A random-field ferromagnet on the kagome lattice, repeating every 12 sites

The infinite kagome lattice consists of the integer points (x, y) with x and y not both even, with metric R² = x² + xy + y². Spins σ = ±1 have H = −Σ J σσ′ − Σ η σ, with bonds on the pairs at R² = 1. The couplings have periods (4,0) and (0,4). A cell's sites are a (1,0), b (3,0), c (0,1), d (1,1), e (2,1), f (3,1), g (1,2), h (3,2), i (0,3), j (1,3), k (2,3), l (3,3). Two letters name a bond, which may cross into the next cell. Unless listed, J = 1 and η = 0.

Sample 1: η = −1 on b, f; η = 1 on h; η = −2 on g; η = 3 on j; η = −4 on e; η = 4 on k.
Sample 2: η = −1 on f, i, j; η = 1 on h; η = −2 on d; η = 2 on l; η = −3 on b, e, g; η = 3 on c, k; η = −4 on a.
Sample 3: η = −1 on d, i; η = 1 on f; η = −2 on a; η = 3 on g; η = −4 on j, k.
Sample 4: η = −1 on a; η = 1 on e; η = 2 on d, i; η = −3 on h; η = −4 on b; η = 4 on f.

Bound each sample's ground-state energy per cell, E₀, over all configurations of the infinite lattice.

Per cell, E = −S + 2W, where S is the sum of the strengths |J| and |η|, and W is that sum over the broken (positive) terms. A path of bonds between opposite fields, written [a…b], must break a bond or an end's field. If such paths are weighted so that those through each term add to at most its strength, their total weight is at most W. Those tried here repeat no letter and have at most 6 terms.

Sample 1 has S = 40. Its shortest candidates have 3 terms ([fh], [gj]), and the best weights give W ≥ 2. Breaking fh, gj in every cell would pay for these, but gives [bij] no break. Allowing up to 4, 5 terms (12, 54 candidates) gives 9/2, 7.
The certificate puts weight 1 on [blk], [egj], [gij], [efhk], [edch], [fcak], [gdaj]. So E₀ ≥ −40 + 2·7 = −26.
Setting σ = +1 only on j, k breaks aj, ak, gj, hk, ij, kl, h (a single letter is a field), so W = 7 and E₀ = −26. The shortest paths proved 29% of W. A ground state can break terms with spare strength only at zero density, and here these are be, bf, bi, hl, il, jk, e, k.

Sample 2 has S = 51. Its shortest candidates have 3 terms ([ac], [ak], [bl], [cd], [cf], [fh], [il], [jk]), and the best weights give W ≥ 7. Breaking ac, ak, bl, cd, il, jk, f in every cell would pay for these, but gives [bfh] no break. Allowing up to 4 terms (42 candidates) gives 8.
The certificate puts weight 1 on [ac], [ak], [bl], [cd], [cf], [il], [jk], [efh]. So E₀ ≥ −51 + 2·8 = −35.
Setting σ = +1 only on c, h, k, l breaks ac, ak, bl, cd, cf, fh, il, jk, so W = 8 and E₀ = −35. The shortest paths proved 88% of W. Strength is spare on ad, aj, be, bf, bi, ch, de, dg, eg, gi, gj, hk, hl, ij, kl, a, b, d, e, g, k.

Sample 3 has S = 40. Its shortest candidates have 3 terms ([dg], [gi], [gj]), and the best weights give W ≥ 3. Breaking dg, gi, gj in every cell would pay for these, but gives [acf] no break. Allowing up to 4 terms (14 candidates) gives 4.
The certificate puts weight 1 on [dg], [gi], [gj], [fhk]. So E₀ ≥ −40 + 2·4 = −32.
Setting σ = −1 on the whole cell breaks f, g, so W = 4 and E₀ = −32. The shortest paths proved 75% of W. Strength is spare on ac, ad, aj, ak, be, bf, bi, bl, cd, cf, ch, de, ef, eg, hl, ij, il, jk, kl, a, j, k.

Sample 4 has S = 41. Its shortest candidates have 3 terms ([ad], [be], [bf], [bi], [fh]), and the best weights give W ≥ 5. Breaking ad, be, bf, bi, fh in every cell would pay for these, but gives [acd] no break. Allowing up to 4, 5 terms (17, 50 candidates) gives 7, 8.
The certificate puts weight 1 on [be], [bf], [bi], [fh], [acf], [bli], [dch], [dakh]. So E₀ ≥ −41 + 2·8 = −25.
Setting σ = +1 on the whole cell breaks a, b, h, so W = 8 and E₀ = −25. The shortest paths proved 63% of W. Strength is spare on aj, de, dg, ef, eg, gi, gj, hl, ij, jk, kl, f.

All this took 0.08 s.